Anisotropic two-photon Rabi model: which of two sectors lies lower

A doublet (σz = ±1, σ₊ = σ₋† = |↑⟩⟨↓|) couples to an untruncated oscillator a. In units of a's quantum,
H = a†a + 2.5σz + 0.1(a²σ₊ + a†²σ₋) + 0.25(a†²σ₊ + a²σ₋).
E₁ is the lowest energy among the states that H connects to |0,↓⟩ (no quanta), and E₂ the same for |1,↓⟩. Enclose E₂ − E₁.

Bounds are rounded outwards (lower ones down, upper ones up), and pivots are rounded down. Gaps come from the printed numbers.

First sector. a²σ₊ annihilates |0,↓⟩, and a†²σ₊ and a†²σ₋ alternately generate |0,↓⟩, |2,↑⟩, |4,↓⟩, |6,↑⟩, |8,↓⟩, …. In this chain d(n) = ⟨n|H|n⟩ and β(n) = ⟨n−1|H|n⟩², counting sites from 0.
|4j,↓⟩: d(2j) = 4j − 2.5, β(2j) = 0.01(4j)(4j−1).
|4j+2,↑⟩: d(2j+1) = (4j+2) + 2.5 = 4j + 4.5, β(2j+1) = 0.0625(4j+2)(4j+1).
Thus d = −2.5, 4.5, 1.5, 8.5, 5.5, 12.5, 9.5, 16.5, … and β = 0, 0.125, 0.12, 1.875, 0.56, 5.625, 1.32, 11.375, ….

Second sector. a²σ₊ annihilates |1,↓⟩, and a†²σ₊ and a†²σ₋ alternately generate |1,↓⟩, |3,↑⟩, |5,↓⟩, |7,↑⟩, |9,↓⟩, ….
|4j+1,↓⟩: d(2j) = (4j+1) − 2.5 = 4j − 1.5, β(2j) = 0.01(4j+1)(4j).
|4j+3,↑⟩: d(2j+1) = (4j+3) + 2.5 = 4j + 5.5, β(2j+1) = 0.0625(4j+3)(4j+2).
Thus d = −1.5, 5.5, 2.5, 9.5, 6.5, 13.5, 10.5, 17.5, … and β = 0, 0.375, 0.2, 2.625, 0.72, 6.875, 1.56, 13.125, ….

In the first sector, ψ = (20, −1) has Σψ² = 401 and Σdψ² = −1000 + 4.5 = −995.5, and the links subtract 2(20√0.125) ≥ 14.14, so ⟨H⟩ ≤ (−995.5 − 14.14)/401 ≤ −2.517. For any weight q > 0, a link can lower the energy by at most qψ(n)² + (β/q)ψ(n−1)², by a completed square. So H ≥ diag R, with R(n) = d(n) − q(n) − β(n+1)/q(n+1) and q(0) = 0. In the second sector, q(2j) = 0.625(4j+1) and q(2j+1) = 0.625(4j+3) give, for n ≥ 1,
R(2j) = 4j − 1.5 − 0.625(4j+1) − 0.1(4j+2) = 1.1j − 2.325,
R(2j+1) = 4j + 5.5 − 0.625(4j+3) − 0.016(4j+4) = 1.436j + 3.561.
Beyond site 3, R(n) ≥ R(4) = −0.125 ≥ x = −1.555, so there the pivots of H − x, eliminated inwards by p(n) = d(n) − x − β(n+1)/p(n+1), are at least q(n). From q(4) = 5.625, rounding down:
p(3): 11.055 − 0.72/5.625 → 10.927
p(2): 4.055 − 2.625/10.927 → 3.814
p(1): 7.055 − 0.2/3.814 → 7.002
p(0): 0.055 − 0.375/7.002 → 0.001
All are positive, so E₂ ≥ −1.555 > −2.517 ≥ E₁.

Conversely, for E₂, ψ = (50, −4, 1) has Σψ² = 2517 and Σdψ² = −3750 + 88 + 2.5 = −3659.5, and the links subtract 2(200√0.375 + 4√0.2) ≥ 248.5, so ⟨H⟩ ≤ (−3659.5 − 248.5)/2517 ≤ −1.552. For E₁, q(2j) = 0.625(4j) and q(2j+1) = 0.625(4j+2) give
R(2j) = 4j − 2.5 − 0.625(4j) − 0.1(4j+1) = 1.1j − 2.6,
R(2j+1) = 4j + 4.5 − 0.625(4j+2) − 0.016(4j+3) = 1.436j + 3.202.
Beyond site 3, R(n) ≥ R(4) = −0.4 ≥ x = −2.519, and from q(4) = 5:
p(3): 11.019 − 0.56/5 → 10.907
p(2): 4.019 − 1.875/10.907 → 3.847
p(1): 7.019 − 0.12/3.847 → 6.987
p(0): 0.019 − 0.125/6.987 → 0.001
Hence 0.962 ≤ E₂ − E₁ ≤ −1.552 + 2.519 = 0.967.

With more digits, and the two gaps' sum relative to the splitting of about 0.964:
last site kept | E₁ | E₂ | both gaps/splitting | decided | time
1 | [−2.51794, −2.51781] | [−1.55366, −1.55316] | 6.5e-4 | yes | 7 ms
2 | [−2.517899, −2.517887] | [−1.553605, −1.553539] | 8.1e-5 | yes | 6 ms
3 | [−2.517891163, −2.517891126] | [−1.55356290, −1.55356260] | 3.5e-7 | yes | 7 ms
So 0.96432822 ≤ E₂ − E₁ ≤ 0.96432857 from the last row, against 1 without the coupling. The last row's upper states have ⟨a†a⟩ ≈ 0.00519 and ⟨σz⟩ ≈ −0.995, against ⟨a†a⟩ ≈ 1.02 and ⟨σz⟩ ≈ −0.985 (uncertified).

With the couplings scaled by λ:
λ | E₂ − E₁
0.25 | [0.997, 0.998]
0.5 | [0.991, 0.992]
0.75 | [0.979, 0.980]
1 | [0.964, 0.965]
1.25 | [0.944, 0.945]
1.5 | [0.919, 0.920]
2 | [0.856, 0.857]